BC¹⁰⁺ at a bond length of 0.8: bounding the mean distance from the nucleus of charge 6 from both sides by a moment bootstrap

An electron moves around two fixed nuclei on the z axis: A, of charge 6, at z = −0.4, and B, of charge 5, at z = 0.4. Its distances are a from A and b from B. E is the ground-state energy. In atomic units, without the constant Coulomb energy between A and B,
  H = −∇²/2 + V, with V = −6/a − 5/b.
Take it as known from a trial state that E ≤ −24.4869. The trial state's other means are not bounds, however. The task is to bound the mean distance from the nucleus of charge 6 in the exact state, without a basis set.

The configurations are |a − b| ≤ 0.8 ≤ a + b. Let c = (a² + b² − 0.64)/(2ab), the cosine of the angle between the directions to A and B. The lowest state is unique and has no nodes, so it is a function of a and b. With Δ = ∇²,
  |∇a|² = 1, |∇b|² = 1, ∇a·∇b = c, Δa = 2/a, Δb = 2/b.
The quantity to bound is the mean of O = a. In the trial state, which comes from a large variational calculation, this mean is about 0.277 (computed).

Let ψ be the lowest state, ⟨X⟩ the mean of X with weight |ψ|², and g = ∇ ln ψ. For any function f, ⟨f(H − E)⟩ = 0, which after integrating by parts reads
  ⟨f|g|²/2 + f(V − E) − Δf/4⟩ = 0.
For any vector field Y, integrating by parts gives
  ⟨Y·g + div Y/2⟩ = 0,
where div(h∇v) = ∇h·∇v + hΔv. Here Y and ∇f must stay bounded near the charges, have no jumps, and grow at most like a power, so that no boundary term is left. The bootstrap keeps a few of these identities, forgets that they come from a wave function, and allows any probability distribution of the configuration and of g that satisfies them. The bound is the most extreme mean of any allowed distribution. An identity that this distribution already satisfies can't improve it alone. One that it violates may not either, if other distributions tie with it. To prove a bound, add the identities with multipliers, so that f and Y become sums. Completing the square in g gives
  ⟨f(V − E) − Δf/4 + div Y/2 − |Y|²/(2f)⟩ ≤ 0, provided that f ≥ 0.
As f ≥ 0, this stays true with E raised to −24.4869. Call the function in these brackets U. Then if O + U ≥ C everywhere, ⟨O⟩ ≥ C, and if O − U ≤ C everywhere, ⟨O⟩ ≤ C. “Proved” means that this was verified rigorously for all configurations by Bernstein subdivision. Proved bounds are rounded outwards. Limits are for ε → 0⁺, and a vanishing probability can still add to a mean that is large there. The distributions are rounded, so they meet even the kept identities only to within about 3% of their terms.

Each round scans a list of 27 simple identities (26 for the upper bound) for single additions, taking each f with its matching Y. It also looks for groups, by adding all the identities up to some degree and, if they gain, dropping the least useful in turn. It sets aside additions that gain too little, are numerically doubtful, or would bring more than 6 new identities or 14 in all. Of the rest it keeps the one with the largest estimate of ln(old gap/new gap)/(n + 1), even if another has a better bound. Here n is the number of identities added, and the gap is to the trial state's mean of O. Any other additions shown are picked afterwards, and only if their bounds are worse and don't nearly tie. The tests on the distributions also come afterwards, and play no part in the choice.

First the lower bound. Start with (1), (2) and (3):
  (1) f = 1: ⟨|g|²⟩/2 − 6⟨1/a⟩ − 5⟨1/b⟩ − E = 0.
  (2) Y = ∇a: ⟨∇a·g⟩ + ⟨1/a⟩ = 0.
  (3) Y = ∇b: ⟨∇b·g⟩ + ⟨1/b⟩ = 0.
With f = 0.0004 and Y = 0.005∇a + 0.002∇b, ⟨O⟩ ≥ 0.05 is proved.

Round 1. Some of the candidate identities:
  (4) f = a²: ⟨a²|g|²⟩/2 − 3/2 − 5⟨a²/b⟩ − 6⟨a⟩ − E⟨a²⟩ = 0.
  (5) Y = a²∇a: ⟨a²∇a·g⟩ + 2⟨a⟩ = 0.
  (6) Y = a²∇b: ⟨a²∇b·g⟩ + ⟨a²/b⟩ + ⟨ac⟩ = 0.
  (7) f = b: ⟨b|g|²⟩/2 − ⟨1/b⟩/2 − 5 − 6⟨b/a⟩ − E⟨b⟩ = 0.
  (8) Y = b∇a: ⟨b∇a·g⟩ + ⟨b/a⟩ + ⟨c⟩/2 = 0.
  (9) f = a: ⟨a|g|²⟩/2 − ⟨1/a⟩/2 − 6 − 5⟨a/b⟩ − E⟨a⟩ = 0.
  (10) Y = b∇b: ⟨b∇b·g⟩ + 3/2 = 0.
  (11) Y = a∇a: ⟨a∇a·g⟩ + 3/2 = 0.
  (12) Y = a∇b: ⟨a∇b·g⟩ + ⟨a/b⟩ + ⟨c⟩/2 = 0.
Adding identities to those kept so far would give (computed):
  (4), (5) and (6): ⟨O⟩ ≥ 0.139
  (7), (8) and (9): ⟨O⟩ ≥ 0.221
  (7), (8) and (10): ⟨O⟩ ≥ 0.165
  (9), (11) and (12): ⟨O⟩ ≥ 0.136
Keep (7), (8) and (9). Leaving one of them out would give, for example (computed):
  (7) and (8) alone: ⟨O⟩ ≥ 0.165
  (7) and (9) alone: ⟨O⟩ ≥ 0.102
With f = 0.0152 − 0.0167a + 0.1026b and Y = (0.73b − 0.003)∇a + 0.08∇b, ⟨O⟩ ≥ 0.22 is proved.
The allowed distribution with the smallest ⟨O⟩ is about this one (computed), which no wave function has:
  probability 0.48 at a = 0.162, b = 0.962 (on the axis, on the side of A), with g = −6.29∇a − 0.72∇b
  probability 0.45 at a = 0.145, b = 0.655 (between A and B, on the side of A), with g = −5.94∇a − ∇b
  probability 0.051 at a = 0.93, b = 0.13 (on the axis, on the side of B), with g = −7.07∇a − 6.15∇b
  probability 0.019 at a = 0.75, b = 0.05 (between A and B, on the side of B), with g = −4.29∇a − 10.2∇b
  probability 0.017ε at a = 1/ε + 0.8, b = 1/ε (far away, on the axis, on the side of B), with g = −8.5∇a

Round 2. Some of the candidate identities, tested on this distribution with E = −24.4869:
  (10) as above.
    Here the left side is −2.02 + 1.50 ≈ −0.52.
  (13) f = a³: ⟨a³|g|²⟩/2 − 3⟨a⟩ − 5⟨a³/b⟩ − 6⟨a²⟩ − E⟨a³⟩ = 0.
    Here the left side tends to +∞.
  (14) Y = a³∇a: ⟨a³∇a·g⟩ + 5⟨a²⟩/2 = 0.
    Here the left side tends to −∞.
  (15) Y = a³∇b: ⟨a³∇b·g⟩ + ⟨a³/b⟩ + 3⟨a²c⟩/2 = 0.
    Here the left side tends to −∞.
  (11) as above.
    Here the left side is −1.55 + 1.50 ≈ −0.05.
Adding identities to those kept so far would give (computed):
  (10): ⟨O⟩ ≥ 0.224
  (13), (14) and (15): ⟨O⟩ ≥ 0.240
  (11): ⟨O⟩ ≥ 0.222
Keep (13), (14) and (15). Leaving one of them out would give, for example (computed):
  (13) and (15) alone: ⟨O⟩ ≥ 0.239
With f = 0.01917 − 0.024a + 0.0576b + 0.006a³ and Y = (0.06 + 0.4b − 0.06a³)∇a + (0.0453 + 0.02a³)∇b, ⟨O⟩ ≥ 0.239 is proved.
The allowed distribution with the smallest ⟨O⟩ is about this one (computed), which no wave function has:
  probability 0.445 at a = 0.26, b = 0.54 (between A and B, on the side of A), with g = −6.23∇a − ∇b
  probability 0.32 at a = 0.327, b = 1.084 (on the side of A), with g = −6.64∇a − 0.62∇b
  probability 0.23 at a = 0.066, b = 0.866 (on the axis, on the side of A), with g = −6.02∇a − 0.67∇b
  probability 0.005 at a = 0.86, b = 0.06 (on the axis, on the side of B), with g = −7.9∇a − 10∇b

Round 3. Some of the candidate identities, tested on this distribution with E = −24.4869:
  (10) as above.
    Here the left side is −2.38 + 1.50 ≈ −0.88.
  (11) as above.
    Here the left side is −1.54 + 1.50 ≈ −0.04.
  (12) as above.
    Here the left side is −0.267 + 0.400 + 0.040 ≈ 0.173.
  (4) as above.
    Here the left side is 1.91 − 1.50 − 0.75 − 1.44 + 1.69 ≈ −0.09.
  (5) as above.
    Here the left side is −0.477 + 0.480 ≈ 0.003.
  (6) as above.
    Here the left side is −0.143 + 0.150 − 0.001 ≈ 0.006.
  (16) Y = ab∇b: ⟨ab∇b·g⟩ + 3⟨a⟩/2 + ⟨bc⟩/2 = 0.
    Here the left side is −0.518 + 0.360 + 0.137 ≈ −0.021.
Adding identities to those kept so far would give (computed):
  (10), (11) and (12): ⟨O⟩ ≥ 0.256
  (4), (5) and (6): ⟨O⟩ ≥ 0.241
  (16): no gain (meaning under about 1% of what is left to gain)
  (11): no gain
Keep (10), (11) and (12). Leaving one of them out would give, for example (computed):
  (10) and (11) alone: ⟨O⟩ ≥ 0.252
  (10) and (12) alone: ⟨O⟩ ≥ 0.245
With f = 0.0996 − 0.121a + 0.0744b + 0.013a³ and Y = (0.496 − 0.6a + 0.5b + 0.02a³)∇a + (0.0798 + 0.09a − 0.016b − 0.08a³)∇b, ⟨O⟩ ≥ 0.255 is proved.
The allowed distribution with the smallest ⟨O⟩ is about this one (computed), which no wave function has:
  probability 0.457 at a = 0.171, b = 0.748 (on the side of A), with g = −5.7∇a − 0.62∇b
  probability 0.27 at a = 0.461, b = 0.97 (on the side of A), with g = −6.02∇a − 0.84∇b
  probability 0.15 at a = 0.07, b = 0.87 (on the axis, on the side of A), with g = −5.7∇a − 0.46∇b
  probability 0.1 at a = 0.275, b = 0.525 (between A and B, on the side of A), with g = −5.62∇a − 0.89∇b
  probability 0.012 at a = 0.801, b = 0.146 (on the side of B), with g = −4.88∇a − 5.36∇b
  probability 0.011 at a = 0.65, b = 0.15 (between A and B, on the side of B), with g = −5.23∇a − 3.19∇b

Round 4. Some of the candidate identities, tested on this distribution with E = −24.4869:
  (4) as above.
    Here the left side is 1.77 − 1.50 − 0.88 − 1.54 + 2.24 ≈ 0.09.
  (5) as above.
    Here the left side is −0.539 + 0.515 ≈ −0.024.
  (6) as above.
    Here the left side is −0.244 + 0.176 + 0.033 ≈ −0.035.
  (17) f = a²b: ⟨a²b|g|²⟩/2 − ⟨a²/b⟩/2 − 3⟨b⟩/2 − 5⟨a²⟩ − 6⟨ab⟩ − ⟨ac⟩ − E⟨a²b⟩ = 0.
    Here the left side is 1.44 − 0.09 − 1.19 − 0.46 − 1.23 − 0.03 + 1.77 ≈ 0.21.
  (18) Y = a²b∇a: ⟨a²b∇a·g⟩ + 2⟨ab⟩ + ⟨a²c⟩/2 = 0.
    Here the left side is −0.448 + 0.410 + 0.010 ≈ −0.028.
  (19) Y = a²b∇b: ⟨a²b∇b·g⟩ + 3⟨a²⟩/2 + ⟨abc⟩ = 0.
    Here the left side is −0.224 + 0.137 + 0.051 ≈ −0.036.
  (20) Y = ab²∇a: ⟨ab²∇a·g⟩ + 3⟨b²⟩/2 + ⟨abc⟩ = 0.
    Here the left side is −1.09 + 0.98 + 0.05 ≈ −0.06.
Adding identities to those kept so far would give (computed):
  (4) and (5): ⟨O⟩ ≥ 0.2611
  (6): ⟨O⟩ ≥ 0.2574
  (17), (18) and (19): ⟨O⟩ ≥ 0.2570
  (20): ⟨O⟩ ≥ 0.2568
Keep (4) and (5). Leaving one of them out would give, for example (computed):
  (4) alone: no gain
  (5) alone: ⟨O⟩ ≥ 0.2568
With f = 0.11393 − 0.0081a + 0.0638b − 0.29a² + 0.1845a³ and Y = (0.666 − 0.2a + 0.4b − 1.6a² + 1.1a³)∇a + (0.0658 + 0.18a − 0.016b − 0.13a³)∇b, ⟨O⟩ ≥ 0.2604 is proved.

Now the upper bound. Start with (1), (2) and (3).
No bound is found with these alone, so the search first adds (9) and (12).
With f = 0.0008 + 0.088a and Y = 0.066∇a + (0.45a − 0.004)∇b, ⟨O⟩ ≤ 0.61 is proved.
The allowed distribution with the largest ⟨O⟩ is about this one (computed), which no wave function has:
  probability 0.87 at a = 0.173, b = 0.973 (on the axis, on the side of A), with g = −4.12∇a − 4.61∇b
  probability 0.13 at a = 0.025, b = 0.775 (between A and B, on the side of A), with g = −22∇a − 2.4∇b
  probability 3.8ε at a = 0.8 + ε, b = ε (at B), with g = −0.93∇a − 5∇b
  probability 0.45ε at a = 1/ε, b = 1/ε + 0.8 (far away, on the axis, on the side of A), with g = −5.11∇b

Round 1. Some of the candidate identities, tested on this distribution with E = −24.4869:
  (4) as above.
    Here the left side tends to +∞.
  (5) as above.
    Here the left side tends to −∞.
  (6) as above.
    Here the left side tends to −∞.
  (10) as above.
    Here the left side is −7.71 + 1.50 ≈ −6.21.
  (11) as above.
    Here the left side is −3.68 + 1.50 ≈ −2.18.
Adding identities to those kept so far would give (computed):
  (4), (5) and (6): ⟨O⟩ ≤ 0.42
  (10): ⟨O⟩ ≤ 0.59
  (11): ⟨O⟩ ≤ 0.54
Keep (4), (5) and (6). Leaving one of them out would give, for example (computed):
  (4) and (5) alone: ⟨O⟩ ≤ 0.56
  (4) and (6) alone: ⟨O⟩ ≤ 0.43
With f = 0.0228 − 0.003a + 0.189a² and Y = (0.136 + 0.12a²)∇a + (0.019 − 0.1a + 1.2a²)∇b, ⟨O⟩ ≤ 0.423 is proved.
The allowed distribution with the largest ⟨O⟩ is about this one (computed), which no wave function has:
  probability 0.52 at a = 0.476, b = 1.276 (on the axis, on the side of A), with g = −2.54∇a − 3.79∇b
  probability 0.36 at a = 0.24, b = 0.56 (between A and B, on the side of A), with g = −4.34∇a − 1.95∇b
  probability 0.12 at a = 0.71, b = 0.09 (between A and B, on the side of B), with g = −1.69∇a − 4.77∇b
  probability ε at a = ε, b = 0.8 + ε (at A), with g = −5.96∇a − 0.83∇b
  probability 0.35ε at a = 0.8 + ε, b = ε (at B), with g = −1.51∇a − 5∇b
  probability 0.033ε² at a = 1/ε + 0.8, b = 1/ε (far away, on the axis, on the side of B), with g = −0.63∇a − 6.35∇b

Round 2. Some of the candidate identities, tested on this distribution with E = −24.4869:
  (16) as above.
    Here the left side is −2.14 + 0.63 + 0.23 ≈ −1.28.
  (21) f = b²: ⟨b²|g|²⟩/2 − 3/2 − 6⟨b²/a⟩ − 5⟨b⟩ − E⟨b²⟩ = 0.
    Here the left side is 18.1 − 1.5 − 17.3 − 4.4 + 24.3 ≈ 19.2.
  (22) Y = b²∇a: ⟨b²∇a·g⟩ + ⟨b²/a⟩ + ⟨bc⟩ = 0.
    Here the left side is −5.86 + 2.89 + 0.45 ≈ −2.52.
  (23) Y = b²∇b: ⟨b²∇b·g⟩ + 2⟨b⟩ = 0.
    Here the left side is −5.32 + 1.75 ≈ −3.57.
Adding identities to those kept so far would give (computed):
  (16): ⟨O⟩ ≤ 0.374
  (21), (22) and (23): ⟨O⟩ ≤ 0.377
Keep (16). With f = 0.0246 − 0.0017a + 0.156a² and Y = (0.147 + 0.1a²)∇a + (0.017 − 0.05a + a² − 0.05ab)∇b, ⟨O⟩ ≤ 0.379 is proved.
The allowed distribution with the largest ⟨O⟩ is about this one (computed), which no wave function has:
  probability 0.462 at a = 0.254, b = 0.844 (on the side of A), with g = −4.48∇a − 1.7∇b
  probability 0.22 at a = 0.235, b = 0.565 (between A and B, on the side of A), with g = −4.65∇a − 1.64∇b
  probability 0.15 at a = 0.92, b = 0.3 (on the side of B), with g = −1.5∇a − 5.18∇b
  probability 0.13 at a = 0.273, b = 0.928 (on the side of A), with g = −4.32∇a − 1.82∇b
  probability 0.038 at a = 0.745, b = 0.055 (between A and B, on the side of B), with g = −1.84∇a − 4.85∇b
  probability 0.87ε at a = ε, b = 0.8 + ε (at A), with g = −5.98∇a − 0.69∇b

Round 3. Some of the candidate identities, tested on this distribution with E = −24.4869:
  (8) as above.
    Here the left side is −3.17 + 3.25 + 0.02 ≈ 0.10.
  (13) as above.
    Here the left side is 2.42 − 1.11 − 3.46 − 1.20 + 3.56 ≈ 0.21.
  (14) as above.
    Here the left side is −0.514 + 0.499 ≈ −0.015.
  (15) as above.
    Here the left side is −0.773 + 0.692 + 0.075 ≈ −0.006.
  (7) as above.
    Here the left side is 8.7 − 1.1 − 5.0 − 19.5 + 16.7 ≈ −0.2.
  (10) as above.
    Here the left side is −1.65 + 1.50 ≈ −0.15.
Adding identities to those kept so far would give (computed):
  (8): no gain
  (13), (14) and (15): ⟨O⟩ ≤ 0.333
  (7), (8) and (10): no gain
Keep (13), (14) and (15). Leaving one of them out would give, for example (computed):
  (13) and (15) alone: ⟨O⟩ ≤ 0.335
  (13) and (14) alone: ⟨O⟩ ≤ 0.371
With f = 0.0345 + 0.067a − 0.104a² + 0.35a³ and Y = (0.245 + 0.15a² + 0.3a³)∇a + (0.004 + 0.21a − 0.3a² − 0.09ab + 2a³)∇b, ⟨O⟩ ≤ 0.335 is proved.
One more round was tried, but did not end in a better proved bound.

Together, 0.2604 ≤ ⟨O⟩ ≤ 0.335.